Making a bootstrap see the offset charge of a loop of three Josephson junctions

Superconducting islands 1 and 2 and the ground, 0, are joined by the junctions 1–0, 1–2 and 2–0. A junction of the default area, 1, has capacitance C and Josephson energy 1, in units of e²/2C. A further capacitance 0.5C joins each of 1–0 and 2–0. H = 4(n − g)ᵀc⁻¹(n − g) + V, where c is the capacitance matrix in units of C, nⱼ = −i ∂/∂φⱼ counts Cooper pairs, with no cut-off, the offset charges are g = (0.1, 0.25), and
  V = −cos φ₁ − cos φ₂ − cos(φ₁ − φ₂).
Bound the ground energy E₀.

Bounds, including those on ε and the shift, are rounded outwards (lower ones down, upper ones up). Gaps and percentages come from the printed numbers.

Here c = [2.5, −1; −1, 2.5], so the charging energy at g = 0 is (40n₁² + 32n₁n₂ + 40n₂²)/21. With the offsets it is (400n₁² + 320n₁n₂ + 400n₂² − 160n₁ − 232n₂ + 37)/210. With uⱼ = exp(iφⱼ), n − g has the same commutators as n, so squares alone can't prove more than the ground energy at g = 0. But charges are integers, which makes each of these products P nonnegative:
  n₁(n₁ − 1), n₂(n₂ − 1), (n₁ + n₂)(n₁ + n₂ − 1), (n₁ − n₂)(n₁ − n₂ + 1)

The bound that ignores the offset is min ε, where ε is the local energy of any exp F at g = 0. Take
  F = 0.37 cos φ₁ + 0.37 cos φ₂ + 0.3 cos(φ₁ − φ₂)
  ∂₁F = −0.37 sin φ₁ − 0.3 sin(φ₁ − φ₂)
  ∂₂F = −0.37 sin φ₂ + 0.3 sin(φ₁ − φ₂)
  ε = (−19090 − 22160 cos φ₁ − 22160 cos φ₂ + 6845 cos 2φ₁ + 5476 cos(φ₁ + φ₂) − 21976 cos(φ₁ − φ₂) + 6845 cos 2φ₂ + 6660 cos(2φ₁ − φ₂) + 6660 cos(φ₁ − 2φ₂) + 5400 cos(2φ₁ − 2φ₂))/52500
A sum of squares proves ε ≥ −1.17, so E₀ ≥ −1.17. On the charge states (−1, 1), (0, 0), (0, 1), (1, −1), (1, 0),
  H = [89/42, −0.5, −0.5, 0, 0; −0.5, 37/210, −0.5, −0.5, −0.5; −0.5, −0.5, 41/42, 0, −0.5; 0, −0.5, 0, 589/210, −0.5; 0, −0.5, −0.5, −0.5, 277/210],
and the vector (0.29, 1, 0.56, 0.22, 0.47) gives E₀ ≤ −0.58.

Level L imposes ⟨O†O⟩ ≥ 0 on products of up to L of V's exponentials, or up to L − 1 and one charge, and ⟨O†PO⟩ ≥ 0 on products of up to L − 1. The duals are checked exactly. The gap is the distance to the best upper bound, relative to the shift E₀(g) − E₀(0) ≈ 0.0428.

L | free moments | lower bound without P | with P | gap | seconds
1 | 20 | −1.180 | −1.180 | 8.0 | 0.03
2 | 98 | −0.91158 | −0.87685 | 0.95 | 0.3
3 | 248 | −0.8815 | −0.8405 | 0.11 | 7

A trial state with all |nⱼ| ≤ 15 gives E₀ ≤ −0.8360. At g = 0, the last bound without P and a similar trial state put E₀(0) in [−0.8815, −0.8788], so the shift lies in [0.0383, 0.0455]. At level 2 the heaviest term with P is about 0.64 O†PO, with P = (n₁ + n₂)(n₁ + n₂ − 1) and O ≈ 1 − 0.1u₁ − 0.1u₂ − 0.1u₂⁻¹ − 0.1u₁⁻¹ − 0.1u₁u₂⁻¹ − 0.1u₁⁻¹u₂, rounded to tenths and without any smaller terms.

kept at level 2 (selected cases) | lower bound | part of the full gain
no P | −0.91158 | 0%
only ⟨P⟩ ≥ 0 | −0.91158 | 0%
only single islands' P | −0.88967 | 63.1%
only P = n₁(n₁ − 1) | −0.91106 | 1.5%
only P = n₂(n₂ − 1) | −0.89147 | 57.9%
only P = (n₁ + n₂)(n₁ + n₂ − 1) | −0.88307 | 82.1%
everything | −0.87685 | 100%

The last optimum without P has ⟨n⟩ = g, and its least ⟨P⟩ is ⟨(n₁ + n₂)(n₁ + n₂ − 1)⟩ = 0.042, so ⟨P⟩ ≥ 0 by itself doesn't exclude it.

As the first offset varies, with the products P shifted to follow it:

g₁ | E₀, from level 2 and a trial state
0 | [−0.889, −0.847]
0.2 | [−0.861, −0.820]
0.4 | [−0.833, −0.799]
0.6 | [−0.853, −0.815]
0.8 | [−0.888, −0.844]